A one-dimensional mixture of two Bose gases and two Fermi gases with contact repulsion

Spinless particles fill an infinite line, with ħ = 1, total density 1 and pair potentials λc δ(x − x′). We bound the ground-state energy per particle, E, at λ = 0.02, 0.2, 1 and 10.

Species | Density | Mass | c with A | c with B | c with C | c with D
A (boson) | 0.1 | 1 | 4 | 4 | 0 | 4
B (boson) | 0.5 | 1 | 4 | 6 | 1 | 4
C (fermion) | 0.3 | 1 | 0 | 1 | – | 2
D (fermion) | 0.1 | 1 | 4 | 4 | 2 | –

Bounds on E and e(γ) are rounded outwards (lower ones down, upper ones up). Gaps come from the printed numbers.

A Lieb–Liniger gas of density n, inverse mass μ and coupling g has the energy density μn³e(γ)/2, with γ = g/(μn). Here e rises from γ at weak coupling to π²/3, and is enclosed from its integral equation, at the unrounded γ. The lowest state of any symmetry is bosonic, so this is a lower bound for any set of species that share μ and g. Split H into such pieces, where the μ's of those that hold a species add to at most its 1/mass, and the g's of those that hold a pair to at most its λc. The pieces' energies add to a lower bound. Like fermions never meet, so their coupling counts as ∞.

λ | Piece | n | μ | g | γ | e(γ) ≥ | Energy
0.02 | ABD | 0.7 | 0.47 | 0.06 | 0.182 | 0.1514 | 0.01220
0.02 | BCD | 0.9 | 0.025 | 0.02 | 0.889 | 0.5835 | 0.00532
0.02 | AB | 0.6 | 0.28 | 0.02 | 0.119 | 0.1025 | 0.00310
0.02 | CD | 0.4 | 0.0058 | 0.02 | 8.62 | 2.202 | 0.00041
0.02 | B | 0.5 | 0.225 | 0.02 | 0.178 | 0.1480 | 0.00208
0.02 | C | 0.3 | 0.9692 | ∞ | ∞ | 3.289 | 0.04303
0.02 | D | 0.1 | 0.4992 | ∞ | ∞ | 3.289 | 0.00082
So E ≥ 0.0669. Unused coupling: AD 0.02.
0.2 | ABD | 0.7 | 0.58 | 0.6 | 1.48 | 0.8531 | 0.0849
0.2 | BCD | 0.9 | 0.15 | 0.2 | 1.48 | 0.8546 | 0.0467
0.2 | AB | 0.6 | 0.15 | 0.2 | 2.22 | 1.124 | 0.0182
0.2 | CD | 0.4 | 0.058 | 0.2 | 8.62 | 2.202 | 0.0041
0.2 | B | 0.5 | 0.12 | 0.2 | 3.33 | 1.435 | 0.0108
0.2 | C | 0.3 | 0.792 | ∞ | ∞ | 3.289 | 0.0352
0.2 | D | 0.1 | 0.212 | ∞ | ∞ | 3.289 | 0.0003
So E ≥ 0.200. Unused coupling: AD 0.2.
1 | ABD | 0.7 | 0.57 | 3 | 7.52 | 2.098 | 0.2051
1 | BCD | 0.9 | 0.29 | 1 | 3.83 | 1.549 | 0.1637
1 | AB | 0.6 | 0.13 | 1 | 12.8 | 2.477 | 0.0348
1 | CD | 0.4 | 0.137 | 1 | 18.2 | 2.678 | 0.0117
1 | B | 0.5 | 0.01 | 1 | 200 | 3.225 | 0.0020
1 | C | 0.3 | 0.573 | ∞ | ∞ | 3.289 | 0.0254
1 | D | 0.1 | 0.003 | ∞ | ∞ | 3.289 | 5×10⁻⁶
So E ≥ 0.442. Unused coupling: AD 1.
10 | BCD | 0.9 | 1 | 10 | 11.1 | 2.383 | 0.8686
10 | A | 0.1 | 1 | 40 | 400 | 3.257 | 0.0016
So E ≥ 0.870. Unused coupling: AB 40, AD 40, BB 50, BD 30, CD 10.

From above, a group of species shares one Lieb–Liniger wavefunction, with μ averaged over its particles and g over its pairs. Groups that overlap are independent, and add the mean field λc n n′ for each two of their species. Separate domains divide the line; n is then the density inside one, and its energy is weighted by its share.

λ | Group | Domain (share) | n | μ | g | γ | e(γ) ≤ | Energy
0.02 | AB | 1 (1) | 0.6 | 1 | 97/900 | 0.180 | 0.14941 | 0.01614
0.02 | C | 1 (1) | 0.3 | 1 | ∞ | ∞ | 3.2899 | 0.04441
0.02 | D | 1 (1) | 0.1 | 1 | ∞ | ∞ | 3.2899 | 0.00164
Mean field adds 0.00900, so E ≤ 0.0712.
0.2 | AB | 1 (1) | 0.6 | 1 | 97/90 | 1.80 | 0.9774 | 0.1056
0.2 | C | 1 (1) | 0.3 | 1 | ∞ | ∞ | 3.290 | 0.0444
0.2 | D | 1 (1) | 0.1 | 1 | ∞ | ∞ | 3.290 | 0.0016
Mean field adds 0.0900, so E ≤ 0.242.
1 | AB | 1 (0.85) | 12/17 | 1 | 97/18 | 7.63 | 2.111 | 0.3156
1 | C | 1 (0.85) | 6/17 | 1 | ∞ | ∞ | 3.290 | 0.0615
1 | D | 2 (0.15) | 2/3 | 1 | ∞ | ∞ | 3.290 | 0.0731
Mean field adds 0.1765, so E ≤ 0.627.
10 | A | 1 (0.34) | 5/17 | 1 | 40 | 136 | 3.196 | 0.0138
10 | C | 1 (0.34) | 15/17 | 1 | ∞ | ∞ | 3.290 | 0.3842
10 | B | 2 (0.55) | 10/11 | 1 | 60 | 66.0 | 3.100 | 0.6405
10 | D | 3 (0.11) | 10/11 | 1 | ∞ | ∞ | 3.290 | 0.1360
So E ≤ 1.175.

Method | λ = 0.02 | λ = 0.2 | λ = 1 | λ = 10
E ≥, pieces of one species (0.03 s per λ) | 0.0584 | 0.120 | 0.199 | 0.246
E ≥, pieces of up to two species (0.09 s) | 0.0641 | 0.174 | 0.356 | 0.642
E ≥, pieces of up to three species (0.2 s) | 0.0669 | 0.200 | 0.442 | 0.870
E ≥, pieces of up to four species (0.2 s) | 0.0669 | 0.200 | 0.442 | 0.870
E ≤, all independent | 0.0715 | 0.251 | 0.850 | 6.747
E ≤, one group | 1.6450 | 1.645 | 1.645 | 1.645
E ≤, all apart | 0.2575 | 0.637 | 1.153 | 1.577
E ≤, best grouping | 0.0712 | 0.242 | 0.627 | 1.175
best gap/upper bound | 6.0% | 17% | 30% | 26%